Sturmian bounds for H₇⁶⁺ as a piece of the face-centred cubic lattice

Nuclei 1–7, each of charge 1, are fixed at (0,0,0), (0,0,2), (0,1,1), (1,1,2), (2,0,2), (2,1,1) and (2,2,2), in units of 1.5/√2. An electron in ℝ³, at distances r₁, …, r₇ from them, has H = −½Δ − 1/r₁ − … − 1/r₇ in atomic units. We enclose its ground energy E.

Bounds are rounded outwards (lower ones down, upper ones up), and the ratios Mv/v up for E's lower bound and down for its upper one. Gaps and percentages of −E come from the printed bounds.

The point group is C₁, and no two sites are equivalent. The table gives the distances Rᵢⱼ, the potential of the other charges Zⱼ, and ⟨H⟩ (rounded up) in each nucleus's own 1s orbital. Distances, overlaps and matrices are shown rounded, but used unrounded.
site | to 1 | to 2 | to 3 | to 4 | to 5 | to 6 | to 7 | Σ Zⱼ/Rᵢⱼ | 1s energy
1 | 0 | 2.12 | 1.5 | 2.60 | 3 | 2.60 | 3.67 | 2.51 | −2.88
2 | 2.12 | 0 | 1.5 | 1.5 | 2.12 | 2.60 | 3 | 2.99 | −3.27
3 | 1.5 | 1.5 | 0 | 1.5 | 2.60 | 2.12 | 2.60 | 3.24 | −3.45
4 | 2.60 | 1.5 | 1.5 | 0 | 1.5 | 1.5 | 1.5 | 3.72 | −3.79
5 | 3 | 2.12 | 2.60 | 1.5 | 0 | 1.5 | 2.12 | 2.99 | −3.27
6 | 2.60 | 2.60 | 2.12 | 1.5 | 1.5 | 0 | 1.5 | 3.24 | −3.45
7 | 3.67 | 3 | 2.60 | 1.5 | 2.12 | 1.5 | 0 | 2.80 | −3.09
Site 4 gives E ≤ −3.79, and merging all 7 units of charge gives E ≥ −24.5.

In the inner product of −½Δ + k²/2, k/rᵢ = Σₙ Pᵢₙ/n, where Pᵢₙ projects on the n² Sturmians of shell n about site i (hydrogen orbitals, all with exponent k). So H ≥ −k²/2 exactly when K = Σ ZᵢPᵢₙ/n is at most k (Birman–Schwinger). Past shell N, replacing 1/n by 1/(N+1) raises K and gives a lower bound on E, while replacing it by 0 gives an upper bound. As Σₙ Pᵢₙ = 1, either leaves a finite matrix.

For N = 1, K ≤ 3.5 + ½Σ ZᵢPᵢ₁, and that sum's nonzero eigenvalues are those of Mᵢⱼ = S(Rᵢⱼ)Zⱼ, with the overlap S(R) = (1+kR)e^(−kR). For a positive v, the top one lies between the least and greatest (Mv)ᵢ/vᵢ (Collatz–Wielandt). At k = 4.1, S(1.5) = 0.015, S(2.12) = 0.0016 and the rest are under 0.0005. Here are M and a v:
M | 1 | 2 | 3 | 4 | 5 | 6 | 7 | v | Mv/v
1 | 1 | 0.002 | 0.015 | <0.001 | <0.001 | <0.001 | <0.001 | 1 | 1.018
2 | 0.002 | 1 | 0.015 | 0.015 | 0.002 | <0.001 | <0.001 | 1 | 1.035
3 | 0.015 | 0.015 | 1 | 0.015 | <0.001 | 0.002 | <0.001 | 1 | 1.048
4 | <0.001 | 0.015 | 0.015 | 1 | 0.015 | 0.015 | 0.015 | 1 | 1.077
5 | <0.001 | 0.002 | <0.001 | 0.015 | 1 | 0.015 | 0.002 | 1 | 1.035
6 | <0.001 | <0.001 | 0.002 | 0.015 | 0.015 | 1 | 0.015 | 1 | 1.048
7 | <0.001 | <0.001 | <0.001 | 0.015 | 0.002 | 0.015 | 1 | 1 | 1.033
So K ≤ 3.5 + 1.077/2 ≤ 4.1, and E ≥ −8.405.
For the upper bound, K ≥ Σ ZᵢPᵢ₁. At k = 1.82, S(1.5) = 0.243, S(2.12) = 0.102, S(2.60) = 0.051, S(3) = 0.027 and S(3.67) = 0.0096. Here are M and a v:
M | 1 | 2 | 3 | 4 | 5 | 6 | 7 | v | Mv/v
1 | 1 | 0.102 | 0.243 | 0.051 | 0.027 | 0.051 | 0.010 | 2 | 2.043
2 | 0.102 | 1 | 0.243 | 0.243 | 0.102 | 0.051 | 0.027 | 4 | 1.852
3 | 0.243 | 0.243 | 1 | 0.243 | 0.051 | 0.102 | 0.051 | 4 | 1.958
4 | 0.051 | 0.243 | 0.243 | 1 | 0.243 | 0.243 | 0.243 | 6 | 1.868
5 | 0.027 | 0.102 | 0.051 | 0.243 | 1 | 0.243 | 0.102 | 4 | 1.938
6 | 0.051 | 0.051 | 0.102 | 0.243 | 0.243 | 1 | 0.243 | 5 | 1.823
7 | 0.010 | 0.027 | 0.051 | 0.243 | 0.102 | 0.243 | 1 | 4 | 1.854
So K reaches 1.823 ≥ 1.82, and E ≤ −1.6562.

More shells, with k tuned, give these bounds in interval arithmetic.
N | functions | tail 7/(N+1) | lower | upper | gap/(−E) | time
1 | 7 | 7/2 | −8.11 | −1.71 | 150% | 30 ms
2 | 35 | 7/3 | −5.06 | −2.74 | 54% | 30 ms
3 | 98 | 7/4 | −4.44 | −3.57 | 20% | 40 ms
4 | 210 | 7/5 | −4.32 | −4.04 | 6.6% | 80 ms
6 | 637 | 1 | −4.282 | −4.244 | 0.89% | 0.4 s
8 | 1428 | 7/9 | −4.276 | −4.260 | 0.38% | 2.9 s
9 | 1995 | 7/10 | −4.274 | −4.263 | 0.26% | 5.9 s
From N = 6 to 9 the gap falls like N^−3.1. The upper bound passes site 4's −3.79 by N = 4. An uncertified Ritz calculation in 337 Gaussians gives −4.270.

A cut only misprices the weight beyond it. Here, uncertified, are the N = 9 trial state's weights ⟨Pᵢₙ⟩ in percent, the Gaussians' ⟨1/rᵢ⟩ = −∂E/∂Zᵢ, and the same derivative of the N = 2 lower bound.
site | n=1 | 2 | 3 | 4 | 5 | 6 | n>6 | ⟨1/rᵢ⟩ | at N=2
1 | 1.1 | 5.7 | 18.3 | 31.1 | 27.0 | 11.3 | 5.5 | 0.455 | 0.879
2 | 7.6 | 21.9 | 34.7 | 24.8 | 7.7 | 1.7 | 1.6 | 0.678 | 1.05
3 | 11.6 | 25.6 | 33.3 | 21.6 | 5.8 | 0.8 | 1.3 | 0.750 | 1.11
4 | 37.6 | 40.7 | 17.7 | 2.7 | 0.6 | 0.2 | 0.5 | 1.15 | 1.57
5 | 8.8 | 24.9 | 37.3 | 22.3 | 4.1 | 1.1 | 1.5 | 0.717 | 1.11
6 | 14.2 | 30.3 | 34.0 | 16.1 | 3.4 | 0.8 | 1.2 | 0.810 | 1.24
7 | 5.0 | 17.8 | 34.3 | 29.0 | 9.7 | 2.2 | 2.0 | 0.622 | 1.07
So ⟨−½Δ⟩ ≈ −4.270 + 0.455 + 0.678 + 0.750 + 1.15 + 0.717 + 0.810 + 0.622 ≈ 0.91. Cutting only some sites from 6 shells to 2 drops the lower bound from −4.282 to −4.471 for {1} (4.4% of −E), −4.380 for {7} (2.3%), −4.365 for {2} (1.9%), −4.349 for {3} (1.6%), −4.346 for {5} (1.5%), −4.332 for {6} (1.2%) and −4.294 for {4} (0.28%).

Multiplying every length by t, at N = 6, with the nuclear repulsion U ≥ 10.74/t:
t | E | gap/(−E) | E + U at least
0.25 | [−11.219, −11.205] | 0.12% | 31.7
0.5 | [−7.180, −7.160] | 0.28% | 14.3
0.75 | [−5.342, −5.314] | 0.53% | 8.97
1 | [−4.282, −4.244] | 0.90% | 6.45
1.25 | [−3.592, −3.538] | 1.5% | 5.00
1.5 | [−3.109, −3.029] | 2.6% | 4.05
2 | [−2.49, −2.34] | 6.4% | 2.88
E rises with t (Lieb–Simon), so each row's lower bound holds out to the next, starting from −24.5 at t = 0. That keeps E + U above hydrogen's −0.5 for all t ≤ 2.